A one-dimensional cluster ABCD with contact forces

The real line holds one particle A of mass 1, one particle B of mass 1, one particle C of mass 3 and one particle D of mass 3. H = Σpᵢ²/2mᵢ + Σgᵢⱼδ(xᵢ − xⱼ) over six pairs (ħ = 1), where g(AB) = −4, g(AC) = −3, g(AD) = −2, g(BC) = −2, g(BD) = 1 and g(CD) = 0. Is ABCD stable, and where is the bottom E of its spectrum?

Decimal bounds, including those on the margin of stability, are rounded outwards (lower ones down, upper ones up). Percentages come from the printed bounds.

A pair of reduced mass μ has the cusp exp(−κ|x|), with κ = −μg: κ(AB) = 4 × 1/2 = 2, κ(AC) = 3 × 3/4 = 9/4, κ(AD) = 2 × 3/4 = 3/2, κ(BC) = 2 × 3/4 = 3/2, κ(BD) = −1 × 3/4 = −3/4 and κ(CD) = 0 × 3/2 = 0. So AB is bound at −½ × 2 × 4 = −4, AC is bound at −½ × 9/4 × 3 = −27/8, AD is bound at −½ × 3/2 × 2 = −3/2 and BC is bound at −½ × 3/2 × 2 = −3/2.

Hall–Post: the internal kinetic energy is the sum of the pairs' relative ones with weights (mᵢ + mⱼ)/8, and each weight divides that pair's energy. Dropping the BD repulsion leaves E ≥ −4/(1/4) − (27/8)/(1/2) − (3/2)/(1/2) − (3/2)/(1/2) = −115/4 = −28.7500.

Barta: E is at least the least Hψ/ψ of any positive ψ. The product ψ of the six cusps cancels every δ, and decays in each gap at the rate a = Σκ of the pairs spanning it. With vᵢ = −∂ᵢ ln ψ/mᵢ, the twelve orderings up to reflection have
ordering | a | v | Hψ/ψ = −Σ½mv² | probability
ABCD | 23/4, 9/2, 3/4 | −23/4, 5/4, 5/4, 1/4 | −79/4 | 0.0842
ABDC | 23/4, 9/2, 15/4 | −23/4, 5/4, 1/4, 5/4 | −79/4 | 0.0168
ACBD | 23/4, 5, 3/4 | −23/4, 1/4, 17/4, 1/4 | −103/4 | 0.0758
ACDB | 23/4, 5, 11/4 | −23/4, 1/4, 3/4, 11/4 | −85/4 | 0.0207
ADBC | 23/4, 7/2, 15/4 | −23/4, 3/4, −1/4, 5/4 | −79/4 | 0.0216
ADCB | 23/4, 7/2, 11/4 | −23/4, 3/4, 1/4, 11/4 | −85/4 | 0.0295
BACD | 11/4, 9/2, 3/4 | −11/4, −7/4, 5/4, 1/4 | −31/4 | 0.1760
BADC | 11/4, 9/2, 15/4 | −11/4, −7/4, 1/4, 5/4 | −31/4 | 0.0352
BCAD | 11/4, 7/2, 3/4 | −11/4, −1/4, 11/4, 1/4 | −31/4 | 0.2263
BDAC | 11/4, 5, 15/4 | −11/4, −3/4, 5/4, 5/4 | −31/4 | 0.0317
CABD | 15/4, 5, 3/4 | −5/4, −5/4, 17/4, 1/4 | −49/4 | 0.1162
CBAD | 15/4, 7/2, 3/4 | −5/4, 1/4, 11/4, 1/4 | −25/4 | 0.1660
The least value, in ACBD, proves E ≥ −103/4 = −25.7500. The probabilities go as 1/Πa, and averaging with their unrounded values gives E ≤ −175873/15244 ≤ −11.5371.

The v need not be a gradient. Squaring ∂ᵢ + mᵢvᵢ proves E ≥ −max Σ½mv² whenever the separation speeds of two neighbours, before and after their exchange, add up to at least −2g: 8 for AB, 6 for AC, 4 for AD, 4 for BC, −2 for BD and 0 for CD. The optimum rounds to this, with v reversed and negated in mirror images.
ordering | v | Σ½mv²
ABCD | −4.75, 0.28, 1.15, 0.33 | 13.46755
ABDC | −4.77, 0.62, 0.28, 1.1 | 13.50125
ACBD | −4.06, 0.08, 3.21, 0.21 | 13.4696
ACDB | −4.61, 0.06, 0.86, 1.86 | 13.47065
ADBC | −4.62, 0.83, −0.83, 0.98 | 13.4906
ADCB | −4.51, 0.79, −0.01, 2.18 | 13.48255
BACD | −4.3, −1.33, 1.43, 0.46 | 13.5142
BADC | −4.18, −1.57, 0.48, 1.45 | 13.468
BCAD | −3.84, −0.74, 2.5, 1.2 | 13.4792
BDAC | −3.08, −1.25, 0.7, 2.03 | 13.5133
CABD | −1.76, 0.1, 4.17, 0.34 | 13.51925
CBAD | −1.98, −1.08, 2.85, 1.4 | 13.46505
In ACBD, for instance, AC has 4.14 + 1.86 = 6 with CABD, CB has 3.13 + 0.87 = 4 with ABCD and BD has −3 + 1 = −2 with ACDB. Hence E ≥ −13.51925.

For an upper bound, let the rate in a gap depend freely on the two groups that it separates: a = 4.9 for A–BCD, 3.5 for B–ACD, 4.7 for C–ABD, 1.8 for D–ABC, 4.9 for AB–CD, 5.2 for AC–BD and 4.7 for AD–BC.
ordering | probability | v | Σ½mv² | contacts Σga
ABCD | 0.1029 | −4.9, 0, 31/30, 0.6 | 14.15 | −19.6 − 9.8 = −29.4
ABDC | 0.0394 | −4.9, 0, 1/15, 47/30 | 15.69 | −19.6 + 4.9 = −14.7
ACBD | 0.0970 | −4.9, −0.1, 3.4, 0.6 | 18.34 | −14.7 − 10.4 + 1.8 = −23.3
ACDB | 0.0499 | −4.9, −0.1, 17/30, 3.5 | 18.63 | −14.7 + 3.5 = −11.2
ADBC | 0.0411 | −4.9, 1/15, 0, 47/30 | 15.69 | −9.8 + 4.7 − 9.4 = −14.5
ADCB | 0.0552 | −4.9, 1/15, 0.4, 3.5 | 18.38 | −9.8 − 7 = −16.8
BACD | 0.1441 | −3.5, −1.4, 31/30, 0.6 | 9.247 | −14 − 14.7 = −28.7
BADC | 0.0552 | −3.5, −1.4, 1/15, 47/30 | 10.79 | −14 − 9.8 = −23.8
BCAD | 0.1502 | −3.5, −0.4, 2.9, 0.6 | 11.11 | −7 − 14.1 − 3.6 = −24.7
BDAC | 0.0520 | −3.5, −17/30, 0.5, 47/30 | 10.41 | 3.5 − 10.4 − 14.1 = −21
CABD | 0.1011 | −47/30, −0.5, 3.4, 0.6 | 10.13 | −14.1 − 20.8 + 1.8 = −33.1
CBAD | 0.1119 | −47/30, 0, 2.9, 0.6 | 8.427 | −9.4 − 18.8 − 3.6 = −31.8
The unrounded entries give E ≤ −12.5563, and sums of 3, 8 and 24 such functions give −12.6204, −12.7463 and −12.7958 (1.2 s).

Against E ≤ −12.7958, relative gaps are 125% for Hall–Post, 101% for Barta and 5.4% for the unrounded v, whose bound is −13.4863 (30 ms). Dropping the BD repulsion lowers that to −14.513. Uncertified, the optimum's multipliers (and the trial state) give probability 0.119 (0.143) to BCAD, 0.128 (0.137) to BACD and 0.116 (0.107) to ABCD, the trial state's three likeliest orderings, while ⟨δ⟩ is 2.52 (2.47) for AB, 2.97 (2.88) for AC, 1.96 (1.60) for AD, 2.36 (2.41) for BC, 0.68 (1.00) for BD and 0.99 (1.32) for CD.

The same bound on the fragments gives thresholds of at least −11.8128 for D + ABC, at least −5.7556 for B + ACD, at least −5.3593 for C + ABD, −4 for AB + CD, −27/8 for AC + BD, −3 for AD + BC and at least −1.5001 for A + BCD. So ABCD is stable, by at least 0.9830, or about 7.7% of |E|.